Ground-state positivity for eight Pauli strings on five qubits

Each site has a spin ½ with Pauli matrices X, Y, Z, and a string is a product of these. Without a trial state, bound ⟨O⟩ from below in every ground state, for
  (a) H = X₁ − Z₄ − Y₁Z₃ + X₁Z₄ + Z₂Y₅ − Y₃X₄ + Z₃Z₄ + Y₃Z₄
    O = −Y₃Z₄
  (b) H = X₁ + 2Z₄ − Y₁Z₃ − X₁Z₄ + Z₂Y₅ + Y₃X₄ + 2Z₃Z₄ − 2Y₃Z₄
    O = −Y₃X₄
  (c) H = 3X₁ + 2Z₄ − 2Y₁Z₃ − X₁Z₄ + 2Z₂Y₅ − 2Y₃X₄ − 3Z₃Z₄ + 2Y₃Z₄
    O = Y₃X₄

Lower bounds are rounded down. Percentages come from the rounded numbers as printed.

(a) No operator A can lower a ground state's energy E₀, so ⟨A†[H, A]⟩ = ⟨A†(H − E₀)A⟩ ≥ 0. Write Re for the Hermitian part. Squares have nonnegative means in any state. A commutator with H has mean 0 in any eigenstate. Take
  A₁ = 2X₃ + 5iZ₃Z₄
    [H, A₁] = −4iY₁Y₃ + 4iZ₃X₄ + 4iY₃Z₄ − 4iZ₃Z₄ − 10X₃
    Re(A₁†[H, A₁]) = −40 + 8Y₁Z₃ + 8Y₃X₄ − 8Z₃Z₄ − 58Y₃Z₄
  A₂ = 4 + 4Y₃Z₄ + 3Z₃Z₄ − 2iY₁X₃Z₄ − 2iY₄
    A₂†A₂ = 49 + 32Y₃Z₄ + 24Z₃Z₄ − 16Y₁Z₃ − 16Y₃X₄ + 12Y₁Y₃ − 12Z₃X₄
  i[H, X₃]/2 = Y₁Y₃ − Z₃X₄ − Y₃Z₄ + Z₃Z₄, whose mean is 0
Let W = 2Re(A₁†[H, A₁]) + A₂†A₂ − 12(i[H, X₃]/2), and compare it with O term by term:
operator | coefficient in W | in 72·O
Y₃Z₄ | 2·(−58) + 32 − 12·(−1) = −72 | −72
Y₁Z₃ | 2·8 − 16 = 0 | 0
Y₃X₄ | 2·8 − 16 = 0 | 0
Z₃Z₄ | 2·(−8) + 24 − 12 = −4 | 0
Y₁Y₃ | 12 − 12 = 0 | 0
Z₃X₄ | −12 − 12·(−1) = 0 | 0
1 | 2·(−40) + 49 = −31 | 0
So 72·O = W + 31 + 4Z₃Z₄. As ⟨W⟩ ≥ 0 and no string's mean exceeds 1 in size, ⟨O⟩ ≥ (31 − 4)/72 = 3/8 = 0.375.

Numerically (uncertified) the least mean is 0.598, of which the bound proves 63%.

(b) Take
  A₁ = 6Z₄ + iY₃Y₄
    [H, A₁] = 4Y₃X₄ − 2Y₁X₃Y₄ − 2X₁Y₃X₄ − 12iY₃Y₄ − 2Z₄ − 4X₄
    Re(A₁†[H, A₁]) = −24 − 4Z₄ + 2Y₁Z₃ + 2X₁Z₄ − 74Y₃X₄ + 4Y₃Z₄
  A₂ = 4Z₃ − iX₃X₄ − Y₁ − X₁Z₃Z₄ + 2iX₃Z₄
    A₂†A₂ = 23 + 8Y₃X₄ − 8Y₁Z₃ − 8X₁Z₄ − 16Y₃Z₄ + 4X₁Y₃
Let W = 4Re(A₁†[H, A₁]) + A₂†A₂:
operator | in W | in 288·O
Y₃X₄ | 4·(−74) + 8 = −288 | −288
Z₄ | 4·(−4) = −16 | 0
Y₁Z₃ | 4·2 − 8 = 0 | 0
X₁Z₄ | 4·2 − 8 = 0 | 0
Y₃Z₄ | 4·4 − 16 = 0 | 0
X₁Y₃ | 4 | 0
1 | 4·(−24) + 23 = −73 | 0
So 288·O = W + 73 + 16Z₄ − 4X₁Y₃. Thus ⟨O⟩ ≥ (73 − 16 − 4)/288 = 53/288 ≥ 0.1840.

Numerically the least mean is 0.235, of which the bound proves 78%.

(c) Take
  A₁ = 3Z₄ − iY₃Y₄
    [H, A₁] = −4Y₃X₄ + 4Y₁X₃Y₄ + 2X₁Y₃X₄ + 12iY₃Y₄ − 4Z₄ − 4X₄
    Re(A₁†[H, A₁]) = −24 − 4Z₄ + 4Y₁Z₃ + 2X₁Z₄ + 40Y₃X₄ − 4Y₃Z₄
  A₂ = 4X₃ − 2iZ₃X₄ + 2iY₁Y₃ − X₁X₃Z₄ + 2iZ₃Z₄
    A₂†A₂ = 29 − 16Y₃X₄ − 16Y₁Z₃ − 8X₁Z₄ + 16Y₃Z₄ − 4X₁Y₃
Let W = 4Re(A₁†[H, A₁]) + A₂†A₂:
operator | in W | in 144·O
Y₃X₄ | 4·40 − 16 = 144 | 144
Z₄ | 4·(−4) = −16 | 0
Y₁Z₃ | 4·4 − 16 = 0 | 0
X₁Z₄ | 4·2 − 8 = 0 | 0
Y₃Z₄ | 4·(−4) + 16 = 0 | 0
X₁Y₃ | −4 | 0
1 | 4·(−24) + 29 = −67 | 0
So 144·O = W + 67 + 16Z₄ + 4X₁Y₃. Thus ⟨O⟩ ≥ (67 − 16 − 4)/144 = 47/144 ≥ 0.3263.

Numerically the least mean is 0.450, of which the bound proves 73%.